OH⁸⁺ at a bond length of 1.5, lowest δ state: bounding the mean of (2z² − x² − y²)/2 from both sides by a moment bootstrap

An electron moves around two fixed nuclei on the z axis: A, of charge 8, at z = −0.75, and B, of charge 1, at z = 0.75. Its distances are a from A and b from B. E is the lowest level with angular momentum 2 about the z axis. In atomic units, without the constant Coulomb energy between A and B,
  H = −∇²/2 + V, with V = −8/a − 1/b.
Take it as known from a trial state that E ≤ −4.10236. The trial state's other means are not bounds, however. The task is to bound the mean of (2z² − x² − y²)/2 in the exact state, without a basis set.

Use the prolate spheroidal coordinates λ = 2(a + b)/3 and μ = 2(a − b)/3, and let p = λ² − μ², so that λ ≥ 1, −1 ≤ μ ≤ 1 and V = 28μ/(3p) − 12λ/p. The lowest state is unique and has no nodes beyond those that its symmetry forces, so it is χ times a function of λ and μ, where χ = (x + iy)². As ∇²χ = 0, ∇²(χf) = χΔf, where Δf = ∇²f + 2∇χ·∇f/χ. Then
  |∇λ|² = 16(λ² − 1)/(9p), |∇μ|² = 16(1 − μ²)/(9p), ∇λ·∇μ = 0, Δλ = 32λ/(3p), Δμ = −32μ/(3p).
The quantity to bound is the mean of O = 9/32 − 9λ²/32 − 9μ²/32 + 27λ²μ²/32. In the trial state, which comes from a large variational calculation, this mean is about −0.039 (computed).

Let ψ be the lowest state, ⟨X⟩ the mean of X with weight |ψ|², and g = ∇ ln(ψ/χ). For any function f, ⟨f(H − E)⟩ = 0, which after integrating by parts reads
  ⟨f|g|²/2 + f(V − E) − Δf/4⟩ = 0.
For any vector field Y, integrating by parts gives
  ⟨Y·g + div Y/2⟩ = 0,
where div includes the weight |χ|², so that div(h∇v) = ∇h·∇v + hΔv. Here Y and ∇f must stay bounded near the charges, have no jumps, and grow at most like a power, so that no boundary term is left. The bootstrap keeps a few of these identities, forgets that they come from a wave function, and allows any probability distribution of the configuration and of g that satisfies them. The bound is the most extreme mean of any allowed distribution. An identity that this distribution already satisfies can't improve it alone. One that it violates may not either, if other distributions tie with it. To prove a bound, add the identities with multipliers, so that f and Y become sums. Completing the square in g gives
  ⟨f(V − E) − Δf/4 + div Y/2 − |Y|²/(2f)⟩ ≤ 0, provided that f ≥ 0.
As f ≥ 0, this stays true with E raised to −4.10236. Call the function in these brackets U. Then if O + U ≥ C everywhere, ⟨O⟩ ≥ C, and if O − U ≤ C everywhere, ⟨O⟩ ≤ C. “Proved” means that this was verified rigorously for all configurations by Bernstein subdivision. Proved bounds are rounded outwards. Limits are for ε → 0⁺, and a vanishing probability can still add to a mean that is large there. The distributions are rounded, so they meet even the kept identities only to within about 3% of their terms.

Each round scans a list of 26 simple identities for single additions, taking each f with its matching Y. It also looks for groups, by adding all the identities up to some degree and, if they gain, dropping the least useful in turn. It sets aside additions that gain too little, are numerically doubtful, or would bring more than 6 new identities or 14 in all. Of the rest it keeps the one with the largest estimate of ln(old gap/new gap)/(n + 1), even if another has a better bound. Here n is the number of identities added, and the gap is to the trial state's mean of O. Any other additions shown are picked afterwards, and only if their bounds are worse and don't nearly tie. The tests on the distributions also come afterwards, and play no part in the choice.

First the lower bound. Start with (1) and (2):
  (1) f = 1: ⟨|g|²⟩/2 + 28⟨μ/p⟩/3 − 12⟨λ/p⟩ − E = 0.
  (2) Y = ∇λ: ⟨∇λ·g⟩ + 16⟨λ/p⟩/3 = 0.
No bound is found with these alone, so the search first adds (3) and (4):
  (3) f = λ³: ⟨λ³|g|²⟩/2 + 8⟨λ/p⟩/3 − 32⟨λ³/p⟩/3 − 12⟨λ⁴/p⟩ + 28⟨λ³μ/p⟩/3 − E⟨λ³⟩ = 0.
  (4) Y = λ³∇λ: ⟨λ³∇λ·g⟩ + 8⟨λ⁴/p⟩ − 8⟨λ²/p⟩/3 = 0.
With f = 0.07λ³ − 0.07 and Y = (0.02 + 0.14λ³)∇λ, ⟨O⟩ ≥ −1.01 is proved.

Round 1. Some of the candidate identities:
  (5) Y = ∇μ: ⟨∇μ·g⟩ − 16⟨μ/p⟩/3 = 0.
  (6) Y = μ∇μ: ⟨μ∇μ·g⟩ + 8⟨1/p⟩/9 − 56⟨μ²/p⟩/9 = 0.
  (7) f = μ: ⟨μ|g|²⟩/2 + 8⟨μ/p⟩/3 − 12⟨λμ/p⟩ + 28⟨μ²/p⟩/3 − E⟨μ⟩ = 0.
  (8) Y = μ∇λ: ⟨μ∇λ·g⟩ + 16⟨λμ/p⟩/3 = 0.
Adding identities to those kept so far would give (computed):
  (5): ⟨O⟩ ≥ −0.88
  (6): ⟨O⟩ ≥ −0.84
  (7) and (8): ⟨O⟩ ≥ −0.94
  (5) and (6): ⟨O⟩ ≥ −0.54
Keep (5) and (6). With f = 3.887 + 0.07λ³ and Y = (8.24 + 0.15λ³)∇λ + (7 − 0.7μ)∇μ, ⟨O⟩ ≥ −0.55 is proved.
The allowed distribution with the smallest ⟨O⟩ is about this one (computed), which no wave function has:
  probability 0.8 at λ = 2.19, μ = −0.28 (1.4 from A), with g = −2.12∇λ − 1.56∇μ
  probability 0.2 at λ = 1.5, μ = −0.71 (0.59 from A), with g = −2.12∇λ − 1.82∇μ
  probability 1.5ε³ at λ = 1/ε + 1, μ = 0 (far away, in the midplane), with g = −2.14∇λ
  probability 0.024ε at λ = 1 + ε, μ = 1 (at B), with g = −2.12∇λ − 1.59∇μ

Round 2. Some of the candidate identities, tested on this distribution with E = −4.10236:
  (8) as above.
    Here the left side is 1.06 − 1.14 ≈ −0.08.
  (9) Y = λ∇μ: ⟨λ∇μ·g⟩ − 16⟨λμ/p⟩/3 = 0.
    Here the left side is −1.22 + 1.14 ≈ −0.08.
  (10) Y = λ²μ∇λ: ⟨λ²μ∇λ·g⟩ + 64⟨λ³μ/p⟩/9 − 16⟨λμ/p⟩/9 = 0.
    Here the left side is 4.12 − 5.41 + 0.38 ≈ −0.91.
  (11) f = λ²μ: ⟨λ²μ|g|²⟩/2 + 8⟨μ/p⟩/9 − 32⟨λ²μ/p⟩/9 − 12⟨λ³μ/p⟩ + 28⟨λ²μ²/p⟩/3 − E⟨λ²μ⟩ = 0.
    Here the left side is −5.09 − 0.10 + 1.42 + 9.13 + 1.92 − 5.72 ≈ 1.56.
Adding identities to those kept so far would give (computed):
  (8): ⟨O⟩ ≥ −0.53
  (9): ⟨O⟩ ≥ −0.53
  (10) and (11): ⟨O⟩ ≥ −0.32
Keep (10) and (11). Leaving one of them out would give, for example (computed):
  (10) alone: ⟨O⟩ ≥ −0.42
  (11) alone: ⟨O⟩ ≥ −0.48
With f = 7.38 + 0.0635λ³ − 0.23λ²μ and Y = (15.45 + 0.12λ³ − 0.8λ²μ)∇λ + (12.8 − 2.3μ)∇μ, ⟨O⟩ ≥ −0.34 is proved.
The allowed distribution with the smallest ⟨O⟩ is about this one (computed), which no wave function has:
  probability 0.498 at λ = 2.21, μ = −0.26 (1.5 from A), with g = −2.13∇λ − 1.6∇μ
  probability 0.33 at λ = 1.54, μ = −0.54 (0.75 from A), with g = −2.14∇λ − 1.78∇μ
  probability 0.096 at λ = 3.51, μ = −0.47 (2.3 from A), with g = −2.21∇λ − 1.21∇μ
  probability 0.055 at λ = 2, μ = −1 (on the axis, 0.75 from A), with g = −2.23∇λ − 1.71∇μ
  probability 0.021 at λ = 1.6, μ = 1 (on the axis, 0.45 from B), with g = −1.97∇λ − 1.49∇μ

Round 3. Some of the candidate identities, tested on this distribution with E = −4.10236:
  (7) as above.
    Here the left side is −1.49 − 0.32 + 2.63 + 0.81 − 1.59 ≈ 0.04.
  (8) as above.
    Here the left side is 1.15 − 1.17 ≈ −0.02.
  (12) Y = μ²∇λ: ⟨μ²∇λ·g⟩ + 16⟨λμ²/p⟩/3 = 0.
    Here the left side is −0.714 + 0.806 ≈ 0.092.
  (13) Y = μ³∇λ: ⟨μ³∇λ·g⟩ + 16⟨λμ³/p⟩/3 = 0.
    Here the left side is 0.338 − 0.323 ≈ 0.015.
  (14) f = μ³: ⟨μ³|g|²⟩/2 − 8⟨μ/p⟩/3 + 32⟨μ³/p⟩/3 − 12⟨λμ³/p⟩ + 28⟨μ⁴/p⟩/3 − E⟨μ³⟩ = 0.
    Here the left side is −0.434 + 0.323 − 0.347 + 0.726 + 0.431 − 0.429 ≈ 0.270.
  (15) Y = λ∇λ: ⟨λ∇λ·g⟩ + 56⟨λ²/p⟩/9 − 8⟨1/p⟩/9 = 0.
    Here the left side is −6.43 + 6.76 − 0.27 ≈ 0.06.
  (9) as above.
    Here the left side is −1.20 + 1.17 ≈ −0.03.
Adding identities to those kept so far would give (computed):
  (7), (8), (12), (13) and (14): ⟨O⟩ ≥ −0.152
  (15): no gain (meaning under about 1% of what is left to gain)
  (9): ⟨O⟩ ≥ −0.317
Keep (7), (8), (12), (13) and (14). Leaving one of them out would give, for example (computed):
  (7), (8), (12) and (13) alone: ⟨O⟩ ≥ −0.227
With f = 7.394 + 0.6μ + 0.0513λ³ + 0.26λ²μ + 0.4μ³ and Y = (15.13 + 3μ + 3μ² + 0.1λ³ + 0.4λ²μ + 0.6μ³)∇λ + (14 + 2.47μ)∇μ, ⟨O⟩ ≥ −0.157 is proved.
One more round was tried, but did not end in a better proved bound.

Now the upper bound. Start with (1) and (2).
No bound is found with these alone, so the search first adds (16) and (17):
  (16) f = λ²: ⟨λ²|g|²⟩/2 + 8⟨1/p⟩/9 − 56⟨λ²/p⟩/9 − 12⟨λ³/p⟩ + 28⟨λ²μ/p⟩/3 − E⟨λ²⟩ = 0.
  (17) Y = λ²∇λ: ⟨λ²∇λ·g⟩ + 64⟨λ³/p⟩/9 − 16⟨λ/p⟩/9 = 0.
With f = 0.25λ² − 0.247 and Y = 0.3λ²∇λ, ⟨O⟩ ≤ 6.2 is proved.
The allowed distribution with the largest ⟨O⟩ is about this one (computed), which no wave function has:
  probability 0.611 at λ = 3.25, μ = −1 (on the axis, 1.7 from A), with g = −1.32∇λ
  probability 0.38 at λ = 3.44, μ = −1 (on the axis, 1.8 from A), with g = −1.31∇λ
  probability 0.009 at λ = 1.027, μ = −1 (on the axis, 0.020 from A), with g = −19∇λ

Round 1. Some of the candidate identities, tested on this distribution with E = −4.10236:
  (8) as above.
    Here the left side is 2.62 − 2.65 ≈ −0.03.
  (18) Y = λμ∇μ: ⟨λμ∇μ·g⟩ + 8⟨λ/p⟩/9 − 56⟨λμ²/p⟩/9 = 0.
    Here the left side is 0 + 0.44 − 3.09 ≈ −2.65.
  (7) as above.
    Here the left side is −4.41 − 0.70 + 5.97 + 2.46 − 4.10 ≈ −0.78.
Adding identities to those kept so far would give (computed):
  (8): no gain
  (18): ⟨O⟩ ≤ 2.1
  (7) and (8): no gain
Keep (18). With f = 0.4 + 0.27λ² and Y = (2 + 0.3λ²)∇λ − 3λμ∇μ, ⟨O⟩ ≤ 2.2 is proved.
The allowed distribution with the largest ⟨O⟩ is about this one (computed), which no wave function has:
  probability 0.78 at λ = 1.73, μ = −0.54 (0.89 from A), with g = −2.4∇λ − 2.32∇μ
  probability 0.22 at λ = 4.1, μ = −1 (on the axis, 2.3 from A), with g = −1.43∇λ − 2.49∇μ

Round 2. Some of the candidate identities, tested on this distribution with E = −4.10236:
  (9) as above.
    Here the left side is −1.46 + 1.74 ≈ 0.28.
Adding identities to those kept so far would give (computed):
  (9): ⟨O⟩ ≤ 1.37
Keep (9). With f = 2.27 + 0.3λ² and Y = (5.8 + 0.4λ²)∇λ + (3λ − 1.4λμ)∇μ, ⟨O⟩ ≤ 1.41 is proved.
The allowed distribution with the largest ⟨O⟩ is about this one (computed), which no wave function has:
  probability 0.825 at λ = 1.77, μ = −0.53 (0.93 from A), with g = −2.2∇λ − 2.06∇μ
  probability 0.097 at λ = 3.2, μ = 1 (on the axis, 1.7 from B), with g = −1.85∇λ − 0.958∇μ
  probability 0.078 at λ = 4.2, μ = −1 (on the axis, 2.4 from A), with g = −1.7∇λ − 2.44∇μ

Round 3. Some of the candidate identities, tested on this distribution with E = −4.10236:
  (19) Y = λμ²∇λ: ⟨λμ²∇λ·g⟩ + 56⟨λ²μ²/p⟩/9 − 8⟨μ²/p⟩/9 = 0.
    Here the left side is −3.21 + 2.77 − 0.09 ≈ −0.53.
  (15) as above.
    Here the left side is −6.28 + 6.82 − 0.27 ≈ 0.27.
  (8) as above.
    Here the left side is 1.20 − 1.37 ≈ −0.17.
  (20) f = λμ²: ⟨λμ²|g|²⟩/2 − 8⟨λ/p⟩/9 + 32⟨λμ²/p⟩/9 − 12⟨λ²μ²/p⟩ + 28⟨λμ³/p⟩/3 − E⟨λμ²⟩ = 0.
    Here the left side is 3.50 − 0.50 + 0.70 − 5.34 − 0.58 + 4.30 ≈ 2.08.
Adding identities to those kept so far would give (computed):
  (19): ⟨O⟩ ≤ 1.18
  (15): ⟨O⟩ ≤ 1.24
  (8): ⟨O⟩ ≤ 1.31
  (19) and (20): ⟨O⟩ ≤ 0.96
Keep (19) and (20). With f = 1.56 + 0.228λ² + 0.23λμ² and Y = (4.6 + 0.3λ² − 0.08λμ²)∇λ + (2.5λ − 0.9λμ)∇μ, ⟨O⟩ ≤ 1.02 is proved.
The allowed distribution with the largest ⟨O⟩ is about this one (computed), which no wave function has:
  probability 0.835 at λ = 1.87, μ = −0.42 (1.1 from A), with g = −2.31∇λ − 2.21∇μ
  probability 0.15 at λ = 2.9, μ = −1 (on the axis, 1.4 from A), with g = −1.66∇λ − 2.38∇μ
  probability 0.015 at λ = 2.6, μ = 1 (on the axis, 1.2 from B), with g = −1.74∇λ − 1.12∇μ
  probability 0.69ε² at λ = 1/ε + 1, μ = 1 (far away, on the axis, on the side of B), with g = −1.32∇λ
  probability 0.071ε at λ = 1, μ = ε − 1 (at A), with g = −2.39∇λ − 1.68∇μ

Round 4. Some of the candidate identities, tested on this distribution with E = −4.10236:
  (5) as above.
    Here the left side is −0.814 + 0.847 ≈ 0.033.
  (21) Y = μ²∇μ: ⟨μ²∇μ·g⟩ + 16⟨μ/p⟩/9 − 64⟨μ³/p⟩/9 = 0.
    Here the left side is −0.144 − 0.282 + 0.510 ≈ 0.084.
  (22) Y = λμ∇λ: ⟨λμ∇λ·g⟩ + 56⟨λ²μ/p⟩/9 − 8⟨μ/p⟩/9 = 0.
    Here the left side is 3.19 − 3.47 + 0.14 ≈ −0.14.
  (23) f = λ: ⟨λ|g|²⟩/2 − 8⟨λ/p⟩/3 − 12⟨λ²/p⟩ + 28⟨λμ/p⟩/3 − E⟨λ⟩ = 0.
    Here the left side is 8.4 − 1.5 − 13.2 − 2.7 + 8.4 ≈ −0.6.
  (15) as above.
    Here the left side is −6.23 + 6.86 − 0.28 ≈ 0.35.
Adding identities to those kept so far would give (computed):
  (21): ⟨O⟩ ≤ 0.88
  (22): ⟨O⟩ ≤ 0.93
  (15) and (23): ⟨O⟩ ≤ 0.55
  (5) and (23): ⟨O⟩ ≤ 0.35
Keep (5) and (23). Leaving one of them out would give, for example (computed):
  (5) alone: ⟨O⟩ ≤ 0.90
  (23) alone: ⟨O⟩ ≤ 0.75
With f = 6.428 − 0.63λ + 0.274λ² + 0.56λμ² and Y = (12.6 + 0.41λ² − 0.2λμ²)∇λ + (12 − 0.4λ − 1.8λμ)∇μ, ⟨O⟩ ≤ 0.36 is proved.

Together, −0.157 ≤ ⟨O⟩ ≤ 0.36.